Two unequal rooms joined by one door

The hard box 0 < x < 19, 0 < y < 8 has a thin hard wall at x = 11, open for 1 < y < 3. Bound the lowest levels of the continuum −∇².

Bounds, including those on the lowest level's shift, are rounded outwards (lower ones down, upper ones up). Gaps, percentages and the shift come from the printed numbers.

Without the wall, the first levels are 425π²/23104 = 0.1816 and 617π²/23104 = 0.2636. With the door shut, the first is 185π²/7744 = 0.23578. At energy E, the mode sin qy with q = mπ/8 has κ = √(q² − E), and with unit value at the wall and zero at both ends, its slope drops there by D = κ(coth 11κ + coth 8κ).

Weinstein's method lowers the levels by relaxing ψ = 0 on the wall to the single condition ∫gψ dy = 0. Take g = 1 on (0, 0.75), 6 on (0.75, 1), 12 on (3, 3.25) and 3 on (3.25, 8), so that G = ∫g sin qy dy = [1 + 5 cos(3q/4) − 6 cos(q) + 12 cos(3q) − 9 cos(13q/4) − 3 cos(8q)]/q. At E = 0.233:

m | κ | D | G | G²/D ≤
1 | 0.280691i | −5.418 | 13.295 | −32.62
2 | 0.61956 | 1.2392 | −3.9309 | 12.47
3 | 1.0747 | 2.149 | 0.634 | 0.19
4 | 1.495 | 2.990 | −2.2477 | 1.69
5 | 1.903 | 3.806 | 4.541 | 5.42
6 | 2.306 | 4.612 | 3.394 | 2.50
7 | 2.706 | 5.412 | 3.831 | 2.72
8 | 3.1043 | 6.209 | −1.646 | 0.44
9 | 3.501 | 7.002 | −1.047 | 0.16
10 | 3.897 | 7.794 | −0.765 | 0.08

The later terms add at most 5.91, for a total of at most −1.04. A negative total means that the constraint removes the one level below E, so λ₁ ≥ 0.233. From above, let ψ solve −∇²ψ = Eψ in each room. Across the door it is piecewise linear, with 0 at the ends and 5 at 1.5, 6 at 2 and 6 at 2.5. Its transform is F = [−10 sin(q) + 8 sin(3q/2) + 2 sin(2q) + 12 sin(5q/2) − 12 sin(3q)]/q². At E = 0.235:

m | κ | D | F | F²D ≤
1 | 0.2842313i | −19.13 | 5.985 | −685.2
2 | 0.6179 | 1.236 | 7.978 | 78.7
3 | 1.0737 | 2.147 | 5.011 | 54.0
4 | 1.494 | 2.988 | −0.336 | 0.4
5 | 1.9027 | 3.805 | −4.220 | 67.8
6 | 2.3058 | 4.6116 | −4.5410 | 95.1
7 | 2.706 | 5.412 | −2.159 | 25.3
8 | 3.104 | 6.208 | 0.405 | 1.1
9 | 3.501 | 7.002 | 1.308 | 12.0
10 | 3.897 | 7.794 | 0.642 | 3.3

The later terms add at most 42.3, for a total of at most −305.2. This has the sign of ∫|∇ψ|² − Eψ², so λ₁ ≤ 0.235. With several functions of each kind the sums become matrices, whose negative eigenvalues count the levels. The first row below starts afresh, with a constant g on each piece of wall and a single hat function in each door, and later rows subdivide these, most finely near the wall's tips.

functions g, ψ | λ₁ | λ₂ | λ₃ | λ₄ | λ₁'s gap/shift | time
2, 1 | 0.2314 to 0.2347 | 0.2979 to 0.3055 | 0.459 to 0.476 | 0.643 to 0.695 | 202% | 90 ms
7, 5 | 0.23391 to 0.23425 | 0.3037 to 0.3046 | 0.4724 to 0.4739 | 0.6910 to 0.6933 | 21% | 0.1 s
14, 9 | 0.234099 to 0.234169 | 0.3041 to 0.3044 | 0.4731 to 0.4735 | 0.6924 to 0.6929 | 4.3% | 0.2 s
29, 19 | 0.2341354 to 0.2341422 | 0.3042 to 0.3043 | 0.4733 to 0.4734 | 0.6926 to 0.6928 | 0.42% | 0.3 s

The shift of λ₁ from the shut room is 0.001637 to 0.001645, and the table divides by the first. That is 3.0% of what removing the wall would give, with 25% of it open.